Is there a gap in a qutrit chain with the moves 01 ↔ 20, 11 ↔ 12 and 21 ↔ 22?

Each site of an infinite chain has the states |0⟩, |1⟩, |2⟩, and H = Σhᵢ, where hᵢ acts on 2 consecutive sites as P₁ + 2P₂ + 2P₃ + (1/2)P₄, with orthogonal projectors on
P₁: 2|01⟩ − |20⟩
P₂: |11⟩ − |12⟩
P₃: |21⟩ − 3|22⟩
P₄: |02⟩
Bound Δ, the infimum of the positive spectrum over all finite defects and domain walls between zero-energy states.

All bounds are rounded outwards (lower ones down, upper ones up). The percentage width comes from the printed bounds, as does the percentage after “at least”, which is rounded down.

The moves conserve the count N(1) + N(2). Up to period 3, the repeating pattern on which no term acts is 0.

Upper bounds. H maps a finite defect in such patterns only to other shapes and positions of it, and any positive level among these is at least Δ. A search of hundreds of defects for low levels gave these examples:
- …000 102 000…, …000 2002 000…, …000 1001 000… and …000 20001 000… form a closed class, which stays in place. On it 10H = [[15,−4,−4,0], [−4,14,0,−4], [−4,0,16,−4], [0,−4,−4,15]]. Here the lowest level is (15 − √65)/10 ≤ 0.6938.
- …000 1 000… and …000 2 000… form a closed class, which stays in place. On it 10H = [[8,−4], [−4,7]]. Here the lowest level is (15 − √65)/20 ≤ 0.346888.

On 3 sites, h₁+h₂ splits the strings on which it acts into connected classes:
001 020: [[8,−4], [−4,7]]/10, characteristic polynomial 10x² − 15x + 4, eigenvalues (15 − √65)/20, (15 + √65)/20
002 (and 1 more with this spectrum): 1/2
010 200: [[4,−2], [−2,1]]/5, eigenvalues 0, 1
011 012 201 202 210 220: [[18,−10,−4,0,0,0], [−10,18,0,−4,0,0], [−4,0,10,0,0,−4], [0,−4,0,7,0,0], [0,0,0,0,2,−6], [0,0,−4,0,−6,20]]/10, characteristic polynomial 1250x⁶ − 9375x⁵ + 25350x⁴ − 30250x³ + 15795x² − 2870x + 4, eigenvalues 0.00140, 0.392, 0.736, 1.20, …
021 022: [[7,−6], [−6,23]]/10, eigenvalues 1/2, 5/2
101 110 120: [[4,0,−2], [0,5,−5], [−2,−5,6]]/5, characteristic polynomial x(5x² − 15x + 9), eigenvalues 0, (15 − 3√5)/10, (15 + 3√5)/10
111 112 121 122: [[10,−5,−5,0], [−5,10,0,−5], [−5,0,6,−3], [0,−5,−3,14]]/5, characteristic polynomial 5x⁴ − 40x³ + 100x² − 80x + 4, eigenvalues 0.0535, 1.54, 2.46, 3.95
211 212 221 222: [[6,−5,−3,0], [−5,6,0,−3], [−3,0,10,−3], [0,−3,−3,18]]/5, characteristic polynomial 125x⁴ − 1000x³ + 2500x² − 2000x + 36, eigenvalues 0.0184, 1.73, 2.27, 3.98

Lower bounds. Let εₘ be the least nonzero level of m consecutive terms with open ends. Terms more than 1 apart commute, so their products are ≥ 0, and ‖h‖ ≤ 2. Squaring the block and adding its translates, as Knabe did, then gives Δ ≥ (mεₘ − 2)/(m − 1), which no length below makes positive. More flexibly, a semidefinite program makes Σᵢⱼhᵢhⱼ/(m − |i − j|) − γΣhᵢ/m + Y⊗1 − 1⊗Y ≥ 0 on the block, where Y acts on the excited states of m − 1 terms, within each class of strings that they connect. Over all translates Y cancels and only distant products are missing, so H² ≥ γH and Δ ≥ γ.
m | largest matrix | εₘ ≥ | in the class of | unknowns in Y | γ | seconds
2 | 6 | 0.00140 | 011 | 4 | fails (≈ −2.0) | 0.03
3 | 16 | 0.00144 | 0101 | 53 | 0.198 | 0.1
4 | 40 | 0.00144 | 01010 | 354 | 0.287 | 0.4
5 | 104 | 0.00144 | 010100 | 2482 | 0.346887 | 4
6 | 304 | 0.00144 | 0101000 | – | not run | 0.2

What mattered at m = 4. Each version of that inequality is limited by a worst block state (uncertified), whose products at distance 0, 1, … add up to about the best γ, in units of its energy. With Y = 0 it has 46, 52, 2, ≈0% of its energy on successive terms, whereas Y forces equal shares.
version | % of its energy in the leading parts of h | products by distance | γ
Y = 0 | P₃: 91, P₂: 5, P₁: 4, the rest: <1 | 1.964, −2.640, 0.080, 0.0001 | none
no products beyond distance 1 | P₂: 60, P₃: 40 | 2.0000, −1.9026 | 0.0973
full | P₂: 60, P₃: 40, the rest: <1 | 1.995, −1.858, 0.103, 0.048 | 0.287

So 0.346887 ≤ Δ ≤ 0.346888, a width of under 0.001% of the upper bound. The level ε₆ ≤ 0.00145, with 56, 43, 1, ≈0, ≈0, ≈0% of its energy on successive terms, lies at least 99% below Δ: the ends put it inside the bulk gap.